Weighted clusters for the SU(6) Heisenberg model on the J₁–J₂ kagome lattice, J = (1, 0.3)

SU(6) spins, each with six colours, sit on the infinite J₁–J₂ kagome lattice. Its 2D cell has three sites (A1 to A3), and A2(1,−1) is A2 shifted by (1,−1) cells. Each cell's twelve bonds form two symmetry classes:
class 1, J₁ = 1: A1–A2, A1–A2(1,−1), A1–A3, A1–A3(0,−1), A2–A3, A2–A3(−1,0) (first neighbours, making a connected net)
class 2, J₂ = 0.3: A1–A2(1,0), A1–A2(0,−1), A1–A3(−1,0), A1–A3(1,−1), A2–A3(0,−1), A2–A3(−1,1) (second neighbours, making separate nets)
H = Σ J Pᵢⱼ counts each bond once. Pᵢⱼ swaps two sites' colours. Bound the ground-state energy per site, e.

Bounds are rounded outwards (lower ones down, upper ones up), and a tiny safety margin can shift even round values. Gaps and percentages come from the printed numbers.

Let p₁, p₂ be the means of ⟨P⟩ over each class. Then e = 2p₁ + 0.6 p₂. The contents of Young diagrams with at most six rows show p₁ ≥ −1 on a bond and 4p₁ + 4p₂ ≥ −5 on an eight-arm star. Multiplying by 1.4 and 0.15 and summing gives e ≥ −2.1500.

Any state bounds e from above. These repeat a unit along the given cell vectors, perhaps with commuting or disjoint gates on top, so that interval arithmetic can evaluate them on the infinite lattice.
optimized unit | repeated by | e ≤
three unentangled spins | (1,0) (0,1) | 10⁻⁶
one 6-site cluster | (1,0) (1,−2) | −1.1027
one 6-site cluster joined by two 2-site gates | (1,0) (1,−2) | −1.1147

For Anderson's cluster bound, spread one cell's total couplings, 6 for p₁ and 1.8 for p₂, over the matching terms in a cluster, to make an operator W. Averaged over its symmetry copies, ⟨W⟩ = 3e in the ground state, so e ≥ λ/3 for its lowest eigenvalue λ. The weights can be tuned, and other terms added with weights that cancel over equivalent places, since neither changes that average. These are four of 28 clusters tried with tuned weights, each the best trade-off of bound and simplicity in its size range, except III, picked as a weaker contrast:
I, a square: A1, A2, A1(−1,0), A2(0,−1)
II, a class-1 bond with five of its eleven neighbours: A1, A2, A3, A3(−1,0), A3(0,−1), A1(−1,0), A2(0,−1)
III, A1 with four of its eight neighbours and two further sites: A1, A2, A3, A3(0,−1), A2(1,−1), A1(1,0), A1(−1,0)
IV, a class-1 triangle with six of its twelve neighbours: A1, A2, A3, A1(0,1), A2(1,0), A3(−1,0), A3(0,−1), A1(−1,1), A2(1,−1)

The table has certified lower bounds on e, with the number of free weights in brackets. The gap is from a row's best bound to the best trial state's energy, relative to 1.5480, that state's depth below the infinite-temperature energy 13/30.
cluster | sites | bonds by class | equal weights | tuned weights | added pair terms | added three-site terms | gap | seconds
I | 4 | 2+2 | −2.6001 | none free | none free | none free | 96% | <0.1
II | 7 | 8+6 | −2.2523 | −2.1567 (6) | −2.1567 (7) | −2.1567 (14) | 67% | 0.4
III | 7 | 6+6 | −2.4217 | −2.2834 (2) | none free | none free | 75% | 0.4
IV | 9 | 12+6 | −1.9471 | −1.8855 (2) | none free | not run | 50% | 0.9
On IV, tuned weights close 7.4% of the gap from −1.9471 and added pair terms none.

Number the sites of IV from 1 to 9. Each row's terms share its weight evenly.
for | terms | equal weight | mean in a ground state of that W | tuned weight
p₁ | 1–2, 1–3, 2–3 | 1.5 | −0.731 | 2.4
p₁ | 1–7, 1–9, 2–6, 2–8, 3–4, 3–5 | 3 | −0.832 | 3.5
p₁ | 4–5, 6–8, 7–9 | 1.5 | −0.960 | 0.1
p₂ | 1–5, 1–6, 2–4, 2–7, 3–8, 3–9 | 1.8 | −0.450 | 1.8
Equal weights let p₁ be −0.960 on 4–5 but −0.731 on the equivalent 1–2. Tuning gives these two terms the weights 0.033 and 0.80, and both means become −0.787 in a mixture of the tuned W's lowest states. For the Young diagrams [2,2,2,1,1,1], [3,2,1,1,1,1], [4,1,1,1,1,1], [2,2,2,2,1], [3,3,1,1,1], W's lowest levels are −5.6565, −5.5428, −5.3692, −4.8542, −4.7378, and no other sector goes below the least of them. With these rounded weights, interval Cholesky factorization proves W ≥ −5.6565, so e ≥ −1.8855.

So −1.8855 ≤ e ≤ −1.1147, which is 1.1147 to 1.8855 below the unentangled state's 0.
uncertified mean | optimum of cluster IV | best trial state | difference × coefficient in e
p₁ | −0.7870 | −0.5276 | 0.5188
p₂ | −0.5190 | −0.0992 | 0.2519
The last column adds up to 0.7707, which differs from cluster IV's gap of 0.7708 owing to rounding.

Retuning cluster II, without added terms, at other values of J₂ gives these bounds, beside its uncertified means:
J₂ | e ≥ | p₁ | p₂
−0.3 | −1.4915 | −0.76 | −0.06
−0.1 | −1.6367 | −0.88 | −0.65
0.1 | −1.8967 | −0.88 | −0.65
0.5 | −2.4167 | −0.88 | −0.65
0.7 | −2.6768 | −0.88 | −0.66
1.1 | −3.3341 | −0.65 | −0.93
Used as a trial state at another J₂, the original ground state has energy e + (2p₂)(J₂ − 0.3), which can't be below that row's bound. Since e ≤ −1.1147, J₂ = −0.3 gives p₂ ≤ (−1.4915 + 1.1147)/(−1.2) ≤ 0.314.